Choosing N-representability conditions beyond P, Q and G: 10 electrons in 8 orbitals of the singlet [CH]N=C=O

The singlet C₂HNO (SMILES [CH]N=C=O, with its heavy atoms numbered from the left). Bond lengths in Å: C1–N 1.29; N–C3 1.21; C3–O 1.16; C1–H 1.10. We keep 10 electrons in 8 delocalized RHF/cc-pVDZ orbitals, named by their main parts, and freeze the other 18. Filled in the mean field: 1 = sp(O), 2 = σ(C1–H) + sp(C1), 3 = π(C3–O) + π(C1–N–C3), 4 = π(C3–O) − π(C1–N–C3), 5 = σ(C1–H) − sp(C1). Empty: 6 = π*(C1–N) + π*(N–C3–O), 7 = π*(C1–N) − π*(N–C3–O), 8 = σ*(C1–H).

H = Σ h_pq E_pq + ½ Σ (pq|rs)(E_pq E_rs − δ_qr E_ps), where E_pq = a_p†a_q + b_p†b_q, and a and b annihilate up and down electrons. Our bounds are for this finite model, defined by these rounded integrals, with h_pq = h_qp, (pq|rs) = (qp|rs) = (rs|pq) and all others zero. Repulsion integrals under 15 were replaced by their mean field. All energies are in millihartree.
h11 = −3910, h22 = −3424, h33 = −3473, h44 = −3380, h55 = −3094, h66 = −3112, h77 = −2910, h88 = −2516, h25 = 6, h28 = −311, h34 = −139, h36 = −164, h37 = 147, h46 = −25, h47 = 125, h58 = −106, h67 = −13
(11|11) = 888, (11|22) = 122, (11|33) = 462, (11|44) = 378, (11|55) = 138, (11|66) = 271, (11|77) = 313, (11|88) = 124, (22|22) = 677, (22|33) = 186, (22|44) = 253, (22|55) = 469, (22|66) = 384, (22|77) = 293, (22|88) = 620, (33|33) = 464, (33|44) = 407, (33|55) = 211, (33|66) = 324, (33|77) = 401, (33|88) = 190, (44|44) = 436, (44|55) = 275, (44|66) = 337, (44|77) = 403, (44|88) = 256, (55|55) = 567, (55|66) = 398, (55|77) = 315, (55|88) = 458, (66|66) = 415, (66|77) = 379, (66|88) = 371, (77|77) = 438, (77|88) = 291, (88|88) = 627
(13|13) = 39, (14|14) = 36, (16|16) = 19, (17|17) = 20, (25|25) = 65, (26|26) = 39, (27|27) = 18, (28|28) = 131, (34|34) = 159, (36|36) = 58, (37|37) = 71, (46|46) = 61, (47|47) = 86, (56|56) = 32, (58|58) = 53, (67|67) = 143, (68|68) = 19
(11|34) = 211, (11|36) = 80, (11|37) = −79, (11|46) = 131, (11|47) = −99, (11|67) = −144, (22|25) = 47, (22|28) = 45, (22|34) = −71, (22|36) = 25, (22|46) = −89, (22|58) = −35, (22|67) = 145, (33|28) = 18, (33|34) = 66, (33|46) = 72, (33|58) = 19, (33|67) = −111, (44|28) = 33, (44|34) = −19, (44|37) = −54, (44|46) = 35, (44|47) = 48, (44|58) = 26, (44|67) = −27, (55|25) = −53, (55|28) = 73, (55|34) = −75, (55|36) = 19, (55|46) = −85, (55|58) = 48, (55|67) = 135, (66|25) = −19, (66|28) = 77, (66|34) = −24, (66|37) = 18, (66|46) = −37, (66|58) = 29, (66|67) = 46, (77|28) = 48, (77|34) = −38, (77|36) = −36, (77|47) = 48, (77|58) = 26, (77|67) = −30, (88|25) = 54, (88|34) = −72, (88|36) = 22, (88|46) = −83, (88|58) = −29, (88|67) = 134
(13|14) = 37, (13|16) = 26, (13|17) = −25, (14|16) = 25, (14|17) = −25, (16|17) = −19, (25|28) = −40, (25|58) = −20, (26|27) = 26, (26|56) = −21, (26|68) = 23, (26|78) = 15, (27|68) = 15, (28|46) = −25, (28|58) = 47, (28|67) = 42, (34|36) = 45, (34|46) = 58, (34|47) = −93, (34|67) = −79, (36|37) = −43, (36|47) = −39, (36|67) = 32, (37|46) = −22, (37|67) = −18, (46|67) = −77, (56|57) = 20

How cheaply can we bound the energy E of the lowest singlet to within 1? The variational 2-RDM (two-electron reduced density matrix) lower bound, or bootstrap, is a semidefinite program. Its unknowns are the one- and two-body moments (expectation values), and it minimizes ⟨H⟩ under conditions that the true state meets. The moments that it finds, the minimizer, need not be those of any state. They can be taken real, and averaged over spin rotations and the changes of orbitals' signs that leave H unchanged. We start with the sum rules ⟨N⟩ = 10, ⟨E_pq N⟩ = 10⟨E_pq⟩ and ⟨S²⟩ = 0, and with ⟨O†O⟩ ≥ 0 for every O that removes two electrons (the P condition), adds two (Q) or moves one (G). At each step we try further conditions, going on to larger ones, up to a limit, if none gains much. We shortlist them by their results, and from that list keep the cheapest that meets the target, or else the cheapest that gains at least two thirds as much as the best.

For orbital 1, say, α1 = a1†a1, β1 = b1†b1, α1′ = 1 − α1, n1 = E11, m1 = 2 − n1, and z1, s1 and d1 project on zero, single and double occupation. A configuration lists the number of electrons in each orbital. The upper bound comes from a trial state, here the lowest singlet eigenvector, at −20573.12. Its main configurations, with their weights rounded down, are 22222000 95.0%, 22220200 0.69%, 22112110 0.50%, 20222002 0.47%, 22202020 0.44%, 22202200 0.40%. Numbers are computed in floating point unless they are called proved. Proved bounds are rounded outwards. Unproved energies and gains can be off by 1 in their last digit, as we round them so that they add up. Working uses the printed numbers, an expectation value given without working uses the unrounded moments, and a 0 may be a small number rounded.

Step 1. P, Q and G give −20583.49, which leaves a gap of 10.37. We show a few of the moments, rounded, in units of 10⁻⁴. We mostly pick ones that differ a lot from the trial state's, or that a test below depends on.
moment | meaning | trial state | minimizer
n6 | electrons in orbital 6 | 496 | 762
m2m5 | holes in orbital 2 times holes in orbital 5 | 42 | 221
m2n8 | holes in orbital 2 times electrons in σ*(C1–H) | 258 | 413
m4n6 | holes in orbital 4 times electrons in orbital 6 | 270 | 666
m5n8 | holes in orbital 5 times electrons in σ*(C1–H) | 106 | 277
E74² | a pair from orbital 4 to orbital 7 | −1338 | −1817
E82E64 | electrons from orbital 2 to σ*(C1–H) and from orbital 4 to orbital 6 | 649 | 1127
Against the trial state, the minimizer changes the terms of H that move no electrons by +15.2. Among the others, it saves most on moving a pair from orbital 4 to orbital 7 (−4.1), then two electrons from orbitals 2 and 4 to orbital 6 and σ*(C1–H) (−2.4), then a pair from orbital 4 to orbital 6 (−2.2).
With K = n6 + n7 + n8 electrons excited, ⟨K(K − 1)⟩/⟨K⟩ would be 1 for double excitations alone. It is 1.02 in the trial state and 2.08 in the minimizer, whose excitations come in larger bunches.

To find the numbered tests, we scan thousands of simple inequalities at the minimizer, and pick a few that it breaks, favouring short ones with a large estimated gain. For contrast, we sometimes add one that it meets.

(1) X = α2′ + α5′ − α8 takes integer values, so X(X − 1) ≥ 0.
⟨½X(X − 1)⟩ = ⟨α8 + α2′α5′ − α2′α8 − α5′α8⟩ = 113 + 49 − 105 − 68 = −11, which is impossible. The trial state gives 0.

Erdahl's T2 condition is ⟨O†O + OO†⟩ ≥ 0 for any sum O of products of a creator followed by two annihilators. The three-body terms cancel.
(2) This tests the amplitude for moving a pair from orbital 2 to orbital 5 with the T2 operators u = b5†a2a8, v = b2†a5a8 and w = b3†a3a5, writing (u,v) for ⟨u†v + vu†⟩.
(u,u) = ⟨α2β5′α8 + α2′β5α8′⟩ = ⟨α2′ − α2′β5′ − α2′α8 + β5′α8⟩ = 117 − 62 − 105 + 71 = 21
(v,v) = ⟨β2′α5α8 + β2α5′α8′⟩ = ⟨α5′ − β2′α5′ + β2′α8 − α5′α8⟩ = 199 − 62 + 101 − 68 = 170
(w,w) = ⟨α3β3′α5 + α3′β3α5′⟩ = ⟨β3′ − α3′β3′ + α3′α5′ − β3′α5′⟩ = 146 − 109 + 6 − 8 = 35
(u,v) = ⟨−a5†b5†b2a2⟩ = −84
(u,w) = 0
(v,w) = ⟨a8†b3†b2a3⟩ = 22
For O = 4u + 2v − w, (O,O) = 16(21) + 4(170) + 35 + 16(−84) − 8(0) − 4(22) = −381, which is impossible. The trial state gives 68. Mixing in 381/449 ≈ 85% of the trial state would repair it, so alone it can close at most that much of the gap.

T1 is like T2, but for products of three annihilators. Braces limit O to some orbitals. Doublet or quartet limits O to that spin. We can ask that a few orbitals have a positive reduced density matrix, with only the electron numbers and spins that the other orbitals can complete. Its higher moments are new unknowns, shared with any other condition on those orbitals.
A condition's cost is its number of Lagrange multipliers: one for an equation or inequality, and r(r + 1)/2 for each spin block with r rows, which makes 6304 for P, Q and G. Its least eigenvalue is that of its matrix at the current minimizer, in the moments' units, with a row for each distinct product of operators. Its gain is the rise in the bound when we add it and solve again. A density matrix has a row for each allowed state. Higher moments are chosen to make the least eigenvalue as large as possible, even where kept conditions share them.
To search for good orbitals for a type of condition, we estimate the gains of many choices, solve with up to three of the most promising, and list the best. Other candidates may just take the orbitals of a numbered test. In all we solve with 12 conditions, and list 8.
condition | cost | least eigenvalue | gain
(2) alone | 1 | – | 0.21
(1) alone | 1 | – | 0.13
(2) with any coefficients | 6 | −18 | 0.21
T1 on {2,5,8} | 37 | −33 | 1.03
density matrix of {2,5,8} | 105 | −3.4 | 2.35
quartet T1 on {2,4,5,6,7,8} | 210 | −16 | 0.70
quartet T2 on {3,4,6,7} | 300 | −52 | 2.00
density matrices of {2,5,8}, {3,4,7} and {4,6,7} | 315 | −3.8 | 4.46
We keep the density matrices of {2,5,8}, {3,4,7} and {4,6,7}, and the gap falls to 5.91.

Step 2.
moment | meaning | trial state | minimizer
d8 | σ*(C1–H) doubly occupied | 86 | 104
m5n7 | holes in orbital 5 times electrons in orbital 7 | 70 | 293
n7n8 | electrons in orbital 7 times electrons in σ*(C1–H) | 6 | 277
E74² | a pair from orbital 4 to orbital 7 | −1338 | −1596
E62E86 | electrons from orbital 2 to orbital 6 and from orbital 6 to σ*(C1–H) | 14 | −56
⟨K(K − 1)⟩/⟨K⟩ is 1.93, against 1.02 in the trial state.

(3) This tests the amplitude for moving an electron from orbital 2 to σ*(C1–H) with the T2 operators u = b8†a2a8, v = b6†a6a8 and w = b6†a7a8.
(u,u) = ⟨α2α8β8′ + α2′α8′β8⟩ = ⟨α8 − α2′α8 + α2′β8 − α8β8⟩ = 110 − 84 + 80 − 104 = 2
(v,v) = ⟨α6β6′α8 + α6′β6α8′⟩ = ⟨β6 − α6β6 + α6α8 − β6α8⟩ = 319 − 215 + 29 − 30 = 103
(w,w) = ⟨β6′α7α8 + β6α7′α8′⟩ = ⟨β6 − β6α7 − β6α8 + α7α8⟩ = 319 − 103 − 30 + 66 = 252
(u,v) = ⟨−a6†b8†b6a2⟩ = 25
(u,w) = ⟨−a7†b8†b6a2⟩ = 26
(v,w) = ⟨−a7†a6β6 + a7†a6α8⟩ = −14 + (−22) = −36
For O = 9u − 2v − w, (O,O) = 81(2) + 4(103) + 252 − 36(25) − 18(26) + 4(−36) = −686, which is impossible. The trial state gives 435. So alone it can close at most 686/1121 ≈ 61% of the gap.

T2′ extends T2 by letting each of its two squares add its own single annihilators, on any of the same orbitals, to O. Three sets in braces give the orbitals for each of O's three factors. Occupation probabilities are only the diagonal of a density matrix: each pattern of up and down electrons on the orbitals gets a nonnegative probability.
We solve with 20 conditions, and list 12.
condition | cost | least eigenvalue | gain
(3) alone | 1 | – | 0.11
occupation probabilities of {3,6,7} | 36 | 0.70 | 0.03
quartet T2 on {3,4,6} | 45 | −5.8 | 0.06
T2 on {6,8}†{8}{2,6,7} | 99 | −8.8 | 0.13
density matrix of {3,6,7} | 105 | −0.85 | 0.58
density matrix of {2,5,8} | 105 | 0 | 0.00
quartet T1 on {1,3,4,6,7,8} | 210 | −20 | 0.45
T1 on {3,4,6,7} | 220 | −33 | 0.89
density matrices of {2,5,7}, {2,7,8} and {3,6,7} | 315 | −2.3 | 0.73
T1 on {3,4,5,6,7} | 875 | −34 | 1.18
T2′ on {3,6,7}†{6,7}{3,4,6} | 981 | −31 | 0.67
T1 on {4,8}{5,6,7}{2,3,5,6,7} | 1074 | −34 | 0.95
The last addition has cut the gain of the density matrix of {2,5,8} from 2.35 to 0.00. We keep T1 on {3,4,6,7}, and the gap falls to 5.02.

Step 3.
moment | meaning | trial state | minimizer
d8 | σ*(C1–H) doubly occupied | 86 | 108
m5n7 | holes in orbital 5 times electrons in orbital 7 | 70 | 331
n7n8 | electrons in orbital 7 times electrons in σ*(C1–H) | 6 | 306
E62E86 | electrons from orbital 2 to orbital 6 and from orbital 6 to σ*(C1–H) | 14 | −66
E82E64 | electrons from orbital 2 to σ*(C1–H) and from orbital 4 to orbital 6 | 649 | 981
⟨K(K − 1)⟩/⟨K⟩ is 2.03, against 1.02 in the trial state.

(4) This tests the amplitude for moving an electron from orbital 2 to σ*(C1–H) with the T2 operators u = b8†a2a8, v = b6†a6a8, w = b7†a6a8 and x = b6†a7a8.
(u,u) = ⟨α2α8β8′ + α2′α8′β8⟩ = ⟨α8 − α2′α8 + α2′β8 − α8β8⟩ = 113 − 87 + 83 − 108 = 1
(v,v) = ⟨α6β6′α8 + α6′β6α8′⟩ = ⟨β6 − α6β6 + α6α8 − β6α8⟩ = 307 − 206 + 38 − 36 = 103
(w,w) = ⟨α6β7′α8 + α6′β7α8′⟩ = ⟨β7 − α6β7 + α6α8 − β7α8⟩ = 171 − 101 + 38 − 79 = 29
(x,x) = ⟨β6′α7α8 + β6α7′α8′⟩ = ⟨β6 − β6α7 − β6α8 + α7α8⟩ = 307 − 101 − 36 + 74 = 244
(u,v) = ⟨−a6†b8†b6a2⟩ = 30
(u,w) = ⟨−a6†b8†b7a2⟩ = 7
(u,x) = ⟨−a7†b8†b6a2⟩ = 25
(v,w) = ⟨b7†b6 − b7†b6α6 − b7†b6α8⟩ = 0 − 11 − (−19) = 8
(v,x) = ⟨−a7†a6β6 + a7†a6α8⟩ = −11 + (−25) = −36
(w,x) = ⟨−a7†b7†b6a6⟩ = −56
For O = 7u − 2v − 2w − x, (O,O) = 49(1) + 4(103) + 4(29) + 244 − 28(30) − 28(7) − 14(25) + 8(8) + 4(−36) + 4(−56) = −869, which is impossible. The trial state gives 356. So alone it can close at most 869/1225 ≈ 71% of the gap.

We solve with 13 conditions, and list 8.
condition | cost | least eigenvalue | gain
(4) alone | 1 | – | 0.23
occupation probabilities of {2,7,8} | 36 | −0.30 | 0.01
quartet T1 on {2,4,5,6,7,8} | 210 | −23 | 0.28
quartet T2 on {3,4,6,7} | 300 | −25 | 0.61
density matrices of {2,5,6}, {2,5,7}, {2,6,8} and {2,7,8} | 420 | −2.4 | 0.48
T1 on {2,5,6,7,8} | 875 | −37 | 0.99
T1 on {3,4,5,6,7} | 875 | −27 | 0.29
density matrix of {3,4,6,7} | 902 | −0.90 | 2.14
We keep the density matrix of {3,4,6,7}, and the gap falls to 2.88.

Step 4.
moment | meaning | trial state | minimizer
m2n8 | holes in orbital 2 times electrons in σ*(C1–H) | 258 | 318
m3n8 | holes in orbital 3 times electrons in σ*(C1–H) | 5 | 185
n7n8 | electrons in orbital 7 times electrons in σ*(C1–H) | 6 | 307
E76 | an electron from orbital 6 to orbital 7 | 7 | 5
E62E65 | electrons from orbital 2 to orbital 6 and from orbital 5 to orbital 6 | 515 | 736
Against the trial state, the minimizer changes the terms of H that move no electrons by +6.40. Among the others, it saves most on moving two electrons from orbitals 2 and 5 to orbital 6 (−0.93), then an electron from orbital 6 to orbital 7 (−0.85), then a pair from orbital 4 to orbital 7 (−0.84).
⟨K(K − 1)⟩/⟨K⟩ is 1.91, against 1.02 in the trial state.

(5) X = α2′ + α7 − β8 takes integer values, so X(X − 1) ≥ 0.
⟨½X(X − 1)⟩ = ⟨β8 + α2′α7 − α2′β8 − α7β8⟩ = 107 + 35 − 78 − 80 = −16, which is impossible. The trial state gives 36.

(6) This tests the amplitude for moving an electron from orbital 6 to orbital 7 with the T2 operators u = a7†a2a8, v = a6†a2a8 and w = b7†b2a8.
(u,u) = ⟨α2α7′α8 + α2′α7α8′⟩ = ⟨α8 + α2′α7 − α2′α8 − α7α8⟩ = 107 + 35 − 81 − 74 = −13, which is already impossible
(v,v) = ⟨α2α6′α8 + α2′α6α8′⟩ = ⟨α8 + α2′α6 − α2′α8 − α6α8⟩ = 107 + 57 − 81 − 41 = 42
(w,w) = ⟨β2β7′α8 + β2′β7α8′⟩ = ⟨α8 + β2′β7 − β2′α8 − β7α8⟩ = 107 + 35 − 78 − 80 = −16, which is already impossible
(u,v) = ⟨a7†a6α2′ − a7†a6α8⟩ = 4 − (−28) = 32
(u,w) = ⟨a2†b7†b2a7⟩ = −8
(v,w) = ⟨a2†b7†b2a6⟩ = −1
For O = 3u − v + w, (O,O) = 9(−13) + 42 + (−16) − 6(32) + 6(−8) − 2(−1) = −329, which is impossible. The trial state gives 300.

(7) An orbital that is empty or doubly occupied acts as a spin ½ (Anderson's pseudospin), which adding a pair flips. W = ¼[(n7 − 1)(n8 − 1) + (E78² + E87²)] is a product of the pseudospins of orbital 7 and σ*(C1–H). It is ¼ or −¾ if neither is singly occupied, and otherwise 0. So W ≤ ¼(1 − s7).
⟨¼(1 − s7) − W⟩ = ⟨¼ n8 + ½ d7 − ¼ n7n8 − ½ E87²⟩ = ¼(213) + ½(90) − ¼(307) − ½(11) = 16, so it holds. The trial state gives 73.

We solve with 20 conditions, and list 12. From a long list like this one we also drop some at random, but never the best of all.
condition | cost | least eigenvalue | gain
(6) with any coefficients | 6 | −31 | 0.06
T2 on {6,7}†{2}{8} | 13 | −34 | 0.07
density matrix of {7,8} | 15 | −0.62 | 0.00
density matrix of {2,6,8} | 105 | −1.8 | 0.10
density matrix of {2,7,8} | 105 | −3.2 | 0.08
quartet T2 on {2,6,7,8} | 300 | −33 | 0.41
(5) for every choice of orbitals | 336 | – | 0.02
density matrices of {2,6,8}, {2,7,8}, {5,6,8} and {6,7,8} | 420 | −3.2 | 0.22
T1 on {8}{2,5,6,7,8}{2,3,4,5,6,7} | 846 | −22 | 0.68
T1 on {2,5,6,7,8} | 875 | −25 | 0.76
density matrix of {2,6,7,8} | 902 | −1.3 | 0.95
T1 on {2,4,5,6,7,8} | 2695 | −33 | 0.91
We keep T1 on {8}{2,5,6,7,8}{2,3,4,5,6,7}, and the gap falls to 2.20.

Step 5.
moment | meaning | trial state | minimizer
m3n8 | holes in orbital 3 times electrons in σ*(C1–H) | 5 | 178
n7n8 | electrons in orbital 7 times electrons in σ*(C1–H) | 6 | 238
E76 | an electron from orbital 6 to orbital 7 | 7 | 2
E62E65 | electrons from orbital 2 to orbital 6 and from orbital 5 to orbital 6 | 515 | 689
E86E78 | electrons from orbital 6 to σ*(C1–H) and from σ*(C1–H) to orbital 7 | 0 | 69
⟨K(K − 1)⟩/⟨K⟩ is 1.79, against 1.02 in the trial state.

(8) This tests the amplitude for moving an electron from orbital 6 to orbital 7 with the T2 operators u = a7†a2a8, v = a6†a2a8 and w = b6†a2b8.
(u,u) = ⟨α2α7′α8 + α2′α7α8′⟩ = ⟨α8 + α2′α7 − α2′α8 − α7α8⟩ = 106 + 28 − 76 − 59 = −1, which is already impossible
(v,v) = ⟨α2α6′α8 + α2′α6α8′⟩ = ⟨α8 + α2′α6 − α2′α8 − α6α8⟩ = 106 + 53 − 76 − 45 = 38
(w,w) = ⟨α2β6′β8 + α2′β6β8′⟩ = ⟨β8 + α2′β6 − α2′β8 − β6β8⟩ = 106 + 53 − 71 − 45 = 43
(u,v) = ⟨a7†a6α2′ − a7†a6α8⟩ = −1 − (−27) = 26
(u,w) = ⟨a7†b8†b6a8⟩ = 7
(v,w) = ⟨a6†b8†b6a8⟩ = −3
For O = 4u − 2v − w, (O,O) = 16(−1) + 4(38) + 43 − 16(26) − 8(7) + 4(−3) = −305, which is impossible. The trial state gives 575.

A triangle inequality says that the probabilities of an occupation pattern on three spin orbitals and of its opposite have a nonnegative sum.
We solve with 13 conditions, and list 11.
condition | cost | least eigenvalue | gain
T2 on {6,7}†{2}{8} | 13 | −21 | 0.03
density matrix of {2,6,7,8} | 902 | −0.95 | 0.54
density matrix of {2,5,6,8} | 902 | −0.62 | 0.63
all triangle inequalities | 1120 | −7.7 | 0.00
quartet T1 | 1596 | −17 | 0.05
T1 on {1,3,4,5,6,7} | 2695 | −12 | 0.18
quartet T2 on {2,3,5,6,7,8}†{2,5,6,7,8}{4,5,6,7,8} | 4095 | −24 | 0.55
quartet T2 on {2,5,6,7,8}†{2,4,5,6,7,8}{3,4,5,6,7,8} | 5565 | −26 | 0.57
T1 on {2,3,4,5,6,7,8} | 6958 | −28 | 0.65
T2′ on {2,5,6,7,8} | 10455 | −78 | 0.84
all of T1 | 15792 | −29 | 0.93
We keep the density matrix of {2,5,6,8}, and the gap falls to 1.57.

Step 6.
moment | meaning | trial state | minimizer
z2 | orbital 2 empty | 66 | 71
z5 | orbital 5 empty | 116 | 127
m4n8 | holes in orbital 4 times electrons in σ*(C1–H) | 17 | 162
n7n8 | electrons in orbital 7 times electrons in σ*(C1–H) | 6 | 215
E76 | an electron from orbital 6 to orbital 7 | 7 | 8
⟨K(K − 1)⟩/⟨K⟩ is 1.52, against 1.02 in the trial state.

(9) This tests the amplitude for moving two electrons from orbitals 2 and 6 to orbital 7 and σ*(C1–H) with the T2 operators u = b2†a2a8, v = b5†a5a8, w = b6†a2a7 and x = b7†a2a6.
(u,u) = ⟨α2β2′α8 + α2′β2α8′⟩ = ⟨α2′ − α2′β2′ − α2′α8 + β2′α8⟩ = 20
(v,v) = ⟨α5β5′α8 + α5′β5α8′⟩ = ⟨α5′ − α5′β5′ − α5′α8 + β5′α8⟩ = 20
(w,w) = ⟨α2β6′α7 + α2′β6α7′⟩ = ⟨α7 + α2′β6 − α2′α7 − β6α7⟩ = 88
(x,x) = ⟨α2α6β7′ + α2′α6′β7⟩ = ⟨α6 − α2′α6 + α2′β7 − α6β7⟩ = 204
(u,v) = ⟨−a2†b5†b2a5⟩ = −20
(u,w) = ⟨−a8†b6†b2a7⟩ = 1
(u,x) = ⟨−a8†b7†b2a6⟩ = 21
(v,w) = 0
(v,x) = 0
(w,x) = ⟨−a7†b7†b6a6⟩ = −74
For O = 8u + 7v − w − x, (O,O) = 64(20) + 49(20) + 88 + 204 + 112(−20) − 16(1) − 16(21) − 14(0) − 14(0) + 2(−74) = −188, which is impossible. The trial state gives 124. So alone it can close at most 188/312 ≈ 60% of the gap.

We solve with 9 conditions, and list 7.
condition | cost | least eigenvalue | gain
(9) alone | 1 | – | 0.02
(9) with any coefficients | 10 | −1.7 | 0.02
occupation probabilities of {2,7,8} | 36 | 0.02 | 0.00
density matrices of {1,5,8}, {2,3,5}, {2,5,7} and {2,7,8} | 420 | −0.83 | 0.02
density matrix of {2,6,7,8} | 902 | −0.47 | 0.38
all triangle inequalities | 1120 | −0.66 | 0.00
all of T1 | 15792 | −27 | 0.63
We keep all of T1, and the gap falls to 0.94.

These six additions cost 18977, and meet the target. Leaving out each addition in turn would lose 0.00, 0.00, 0.73, 0.00, 0.33 and 0.63. So T1 on {8}{2,5,6,7,8}{2,3,4,5,6,7}, the costliest that the target can spare, could now be dropped, which would save 846 and leave a gap of 0.94. For comparison, P, Q and G would leave 2.85 with all of T1 at a cost of 15792, or 0.14 with all of T2′ at a cost of 164856.

For the conditions that we kept, the Lagrange multipliers write H as a constant plus terms with nonnegative expectation values (a sum-of-squares certificate, too long to print). Rounding them and the trial state, checking in exact arithmetic and rounding the result outwards proves −20574.06 ≤ E ≤ −20573.11.
Evaluating the certificate in the trial state shows where the remaining gap is, rounded so as to add up: 0.01 in P, 0.07 in Q, 0.33 in G, 0.02 in the density matrices of {2,5,8}, {3,4,7} and {4,6,7}, 0.14 in the density matrix of {3,4,6,7}, 0.06 in the density matrix of {2,5,6,8} and 0.31 in all of T1. The other conditions have under 0.01 each.